Bounds on the magnetization curve of the spin-1/2 Heisenberg antiferromagnet on the stacked anisotropic triangular lattice, J = (1/3, 1, 2/3)

Spins 1/2 sit on the infinite stacked anisotropic triangular lattice (identical layers directly above each other). Its 3D cell has one site (A), and A(0,1,0) is A shifted by (0,1,0) cells. Each cell's four bonds form three symmetry classes:
class 1, J₁ = 1/3: A–A(0,1,0), A–A(1,−1,0) (in a layer, making sheets)
class 2, J₂ = 1: A–A(1,0,0) (in a layer, making chains)
class 3, J₃ = 2/3: A–A(0,0,1) (between layers, making chains)
H = Σ J Sᵢ·Sⱼ − h Σ Sᶻᵢ counts each bond once, with ħ = 1. Bound the ground-state energy per site e at every h ≥ 0, and the field h* at which all spins become polarized.

Decimal bounds and ranges are rounded outwards (lower ends down, upper ends up), the cone's coefficient of sin²θ up and its highest h down. Gaps and the trial energy's size come from the rounded bounds.

Let c₁, c₂, c₃ be the mean of ⟨S·S⟩ over each class, and m that of ⟨Sᶻ⟩. Then e = (2/3)c₁ + c₂ + (2/3)c₃ − hm. A piece with total spin T has Tᶻ ≤ T, so any rising line under its levels, plotted against T, is an operator inequality in Tᶻ. Averaged over the piece's symmetry copies, it holds for these means in any state. S₁, S₂, … are a piece's spins as listed, and a sum of spins shares its letter with its quantum number.

The bond A–A(0,1,0) has levels −3/4, 1/4 at T = 0, 1, so c₁ ≥ max[−3/4, 2m − 3/4].
The bond A–A(1,0,0) likewise gives c₂ ≥ max[−3/4, 2m − 3/4].
The bond A–A(0,0,1) likewise gives c₃ ≥ max[−3/4, 2m − 3/4].
(a) On the triangle {A, A(1,0,0), A(0,1,0)}, T = S₁+S₂+S₃ gives S₁·S₂ + S₁·S₃ + S₂·S₃ = (1/2)T(T+1) − 9/8. Its lowest level for each T is −3/4, 3/4 at T = 1/2, 3/2, and Tᶻ averages to 3m. So
  2c₁ + c₂ ≥ max[−3/4, (9/2)m − 3/2].
(b) On the square {A, A(1,0,1), A(1,0,0), A(0,0,1)} (opposite corners first), K = S₁+S₂, L = S₃+S₄ and T = K+L give K·L = (1/2)T(T+1) − (1/2)L(L+1) − (1/2)K(K+1). Its lowest level for each T is −2, −1, 1 at T = 0, 1, 2, and Tᶻ averages to 4m. So
  2c₂ + 2c₃ ≥ max[−2, 4m − 2, 8m − 3].
(c) On the four-arm star {A, A(1,0,0), A(−1,0,0), A(0,0,1), A(0,0,−1)}, K = S₂+S₃+S₄+S₅ and T = S₁+K give S₁·K = (1/2)T(T+1) − (1/2)K(K+1) − 3/8. Its lowest level for each T is −1, −3/2, 1 at T = 1/2, 3/2, 5/2, and Tᶻ averages to 5m. So
  2c₂ + 2c₃ ≥ max[−3/2, (25/2)m − 21/4].

Minimizing e under these, with c₁ ≤ 1/4, c₂ ≤ 1/4, c₃ ≤ 1/4 and |m| ≤ 1/2, gives a broken line:
h | optimal c₁, c₂, c₃ | optimal m | e ≥
0 to 4/3 | −1/4, −1/4, −1/2 | 1/8 | −3/4 − (1/8)h
4/3 to 17/6 | −1/4, −1/4, −5/12 | 1/6 | −25/36 − (1/6)h
17/6 to 25/6 | −1/16, −1/4, −1/4 | 1/4 | −11/24 − (1/4)h
above 25/6 | 1/4, 1/4, 1/4 | 1/2 | 7/12 − (1/2)h
As e is concave in h, and its slope is at least −1/2, only the corners need proof, each by a positive combination of the inequalities:
  h = 0: e = (1/3)(2c₁ + c₂) + (2/3)(c₂ + c₃) ≥ −1/4 − 1/2 = −3/4
  h = 4/3: e = (1/3)(2c₁ + c₂) + (2/3)(c₂ + c₃ − 2m) ≥ −1/4 − 2/3 = −11/12
  h = 17/6: e = (1/6)(4c₁ + 2c₂ − 9m) + (2/3)(c₂ + c₃ − 2m) ≥ −1/2 − 2/3 = −7/6
  h = 25/6: e = (2/3)(c₂ − 2m) + (2/3)(c₃ − 2m) + (1/6)(4c₁ + 2c₂ − 9m) ≥ −1/2 − 1/2 − 1/2 = −3/2

Trial states give upper bounds. In the cone state the spins have an azimuth advancing by 165°, 255° and 180° per cell along the axes, and one polar angle θ. So e ≤ −0.4297 sin²θ + (7/12) cos²θ − (1/2)h cos θ, which is least at cos θ ≈ 0.2468 h, up to 1.
State 1 has all spins up: c₁ = 1/4, c₂ = 1/4, c₃ = 1/4 and m = 1/2, so e ≤ 7/12 − (1/2)h.

The pieces are added one at a time below. Gaps are relative to 0.429, the size of the trial energy at h = 0. The last column is what the inequalities allow once e is at most the trial energy, before that is rounded.
h | e ≥ from bonds | with (a) | with (b) | with (c) | e ≤ | gap | m over its saturated value
0 | −1.750 | −1.250 | −0.917 | −0.750 | −0.429 (cone) | 75% | ≤ 0.52
1 | −1.750 | −1.250 | −0.917 | −0.875 | −0.491 (cone) | 90% | ≤ 0.64
2 | −1.750 | −1.250 | −1.028 | −1.028 | −0.676 (cone) | 82% | ≤ 0.77
3 | −1.750 | −1.306 | −1.209 | −1.209 | −0.984 (cone) | 52% | 0.15 to 0.89
4 | −1.750 | −1.473 | −1.459 | −1.459 | −1.416 (cone) | 10% | 0.42 to 1.00

Above h = 25/6 the lower bound equals the polarized state's energy, so h* ≤ 25/6. The cone is lower than that state up to h = 4.052. So 4.052 ≤ h* ≤ 4.167.